Low levels of a power plus a logarithm, bounded by tangent power laws

In the continuum in three dimensions, H = −∇² + V(r) (ħ = 1, mass ½), with V(r) = r² + 0.2 ln r. A level (n,ℓ) has n radial nodes and angular momentum ℓ. Bound (0,0), (0,1), (0,2), (1,1), (0,3), (2,0), (1,2), (0,4) and (1,3), with errors relative to each level's kinetic energy.

Bounds are rounded outwards (lower ones down, upper ones up). Errors and gaps come from the printed numbers.

Here V′ = 0.2/r + 2r is positive, and V″ = 2 − 0.2/r². If V is a convex function of h(r), each tangent c + a h lies below V and bounds every level from below, by min–max. Concavity gives upper bounds. Any contact radius t is valid. The tables round the best t, and give the tangent's a and c, the level in the potential a h, and the bound that results. Errors are measured from the middle of the node count's intervals, in the last table.

For h = −1/r, rV″ + 2V′ = 0.2/r + 6r is positive, so V is convex in h. Then a = 0.2t + 2t³ and c = 0.2 + 3t² + 0.2 ln(t). The Coulomb levels give E ≥ c − 0.25a²/N², with N = n + ℓ + 1. This is best where t³V′ = 0.2t² + 2t⁴ equals 2N².
level | N | t | a | c | level of a h | lower | error
(0,0) | 1 | 0.98 | 2.078 | 3.077 | −1.080 | 1.99 | 65%
(0,1) | 2 | 1.4 | 5.768 | 6.147 | −2.079 | 4.06 | 40%
(0,2) | 3 | 1.72 | 10.521 | 9.184 | −3.075 | 6.10 | 28%
(1,1) | 3 | 1.72 | 10.521 | 9.184 | −3.075 | 6.10 | 66%
(0,3) | 4 | 1.99 | 16.16 | 12.218 | −4.080 | 8.13 | 22%
(2,0) | 3 | 1.72 | 10.521 | 9.184 | −3.075 | 6.10 | 90%
(1,2) | 4 | 1.99 | 16.16 | 12.218 | −4.080 | 8.13 | 54%
(0,4) | 5 | 2.2 | 21.736 | 14.878 | −4.725 | 10.15 | 18%
(1,3) | 5 | 2.2 | 21.736 | 14.878 | −4.725 | 10.15 | 46%

For h = r², rV″ − V′ = −0.4/r is negative, so V is concave in h. Then a = 0.1/t² + 1 and c = 0.2 ln(t) − 0.1. The oscillator gives E ≤ c + M√a, with M = 4n + 2ℓ + 3. This is best where t³V′ = 0.2t² + 2t⁴ equals 0.5M².
level | M | t | a | c | level of a h | upper | error
(0,0) | 3 | 1.2 | 1.0694 | −0.0635 | 3.1024 | 3.039 | 2.4%
(0,1) | 5 | 1.57 | 1.04057 | −0.0098 | 5.1004 | 5.091 | 0.85%
(0,2) | 7 | 1.86 | 1.0289 | 0.0241 | 7.1004 | 7.125 | 0.44%
(1,1) | 9 | 2.1 | 1.02268 | 0.0484 | 9.1015 | 9.150 | 0.88%
(0,3) | 9 | 2.1 | 1.02268 | 0.0484 | 9.1015 | 9.150 | 0.26%
(2,0) | 11 | 2.3 | 1.01890 | 0.0666 | 11.1035 | 11.171 | 1.1%
(1,2) | 11 | 2.3 | 1.01890 | 0.0666 | 11.1035 | 11.171 | 0.59%
(0,4) | 11 | 2.3 | 1.0189036 | 0.06658 | 11.10348 | 11.1701 | 0.17%
(1,3) | 13 | 2.5 | 1.01600 | 0.0833 | 13.1036 | 13.187 | 0.40%

For h = ln r, rV″ + V′ = 4r is positive, so V is convex in h. Then a = 0.2 + 2t² and c = t² − 2t² ln(t). By scaling, E ≥ c + a[ε − ½ ln a], where ε is a node-count bound for −∇² + ln r.
level | ε | t | a | c | level of a h | lower | error
(0,0) | 1.0443 | 1.08 | 2.533 | 0.987 | 1.468 | 2.45 | 36%
(0,1) | 1.6411 | 1.47 | 4.522 | 0.496 | 4.009 | 4.50 | 22%
(0,2) | 2.0133 | 1.78 | 6.537 | −0.485 | 7.024 | 6.53 | 16%
(1,1) | 2.1509 | 1.91 | 7.496 | −1.073 | 8.573 | 7.50 | 35%
(0,3) | 2.2841 | 2 | 8.2000 | −1.545 | 10.103 | 8.55 | 13%
(2,0) | 2.2896 | 2 | 8.2000 | −1.545 | 10.148 | 8.60 | 45%
(1,2) | 2.3874 | 2.1 | 9.0200 | −2.134 | 11.615 | 9.48 | 30%
(0,4) | 2.4971 | 2.3 | 10.780 | −3.522 | 14.103 | 10.58 | 10%
(1,3) | 2.5797 | 2.4 | 11.720 | −4.325 | 15.811 | 11.48 | 26%

A validated node count gives the true levels. They are shown with the gap between the best bounds above, the uncertified kinetic energy and mean radius, and the local power 1 + rV″/V′ there:
level | E between | envelope gap | ⟨T⟩ | ⟨r⟩ | power
(0,0) | 3.0017 and 3.0018 | 38% | 1.55 | 1.11 | 1.85
(0,1) | 5.0692 and 5.0693 | 23% | 2.55 | 1.49 | 1.91
(0,2) | 7.1095 and 7.1096 | 17% | 3.55 | 1.79 | 1.94
(1,1) | 9.1097 and 9.1098 | 36% | 4.55 | 1.95 | 1.95
(0,3) | 9.1383 and 9.1384 | 13% | 4.55 | 2.05 | 1.95
(2,0) | 11.1099 and 11.1100 | 46% | 5.55 | 2.11 | 1.96
(1,2) | 11.1383 and 11.1384 | 30% | 5.55 | 2.18 | 1.96
(0,4) | 11.16063 and 11.16064 | 11% | 5.55 | 2.28 | 1.96
(1,3) | 13.1606 and 13.1607 | 26% | 6.55 | 2.40 | 1.97

Of the eight steps between these levels in order of energy, the envelopes prove (0,0) < (0,1), (0,1) < (0,2), (0,2) < (1,1) and (0,4) < (1,3). Convexity in −1/r itself (Baumgartner–Grosse–Martin) puts (1,1) above (0,2), (2,0) above (1,1), (1,2) above (0,3) and (1,3) above (0,4), in fact by 2.0, 2.0, 2.0 and 2.0. Concavity in r² puts (1,1) below (0,3), (2,0) below (1,2) and (1,2) below (0,4), in fact by 0.029, 0.028 and 0.022.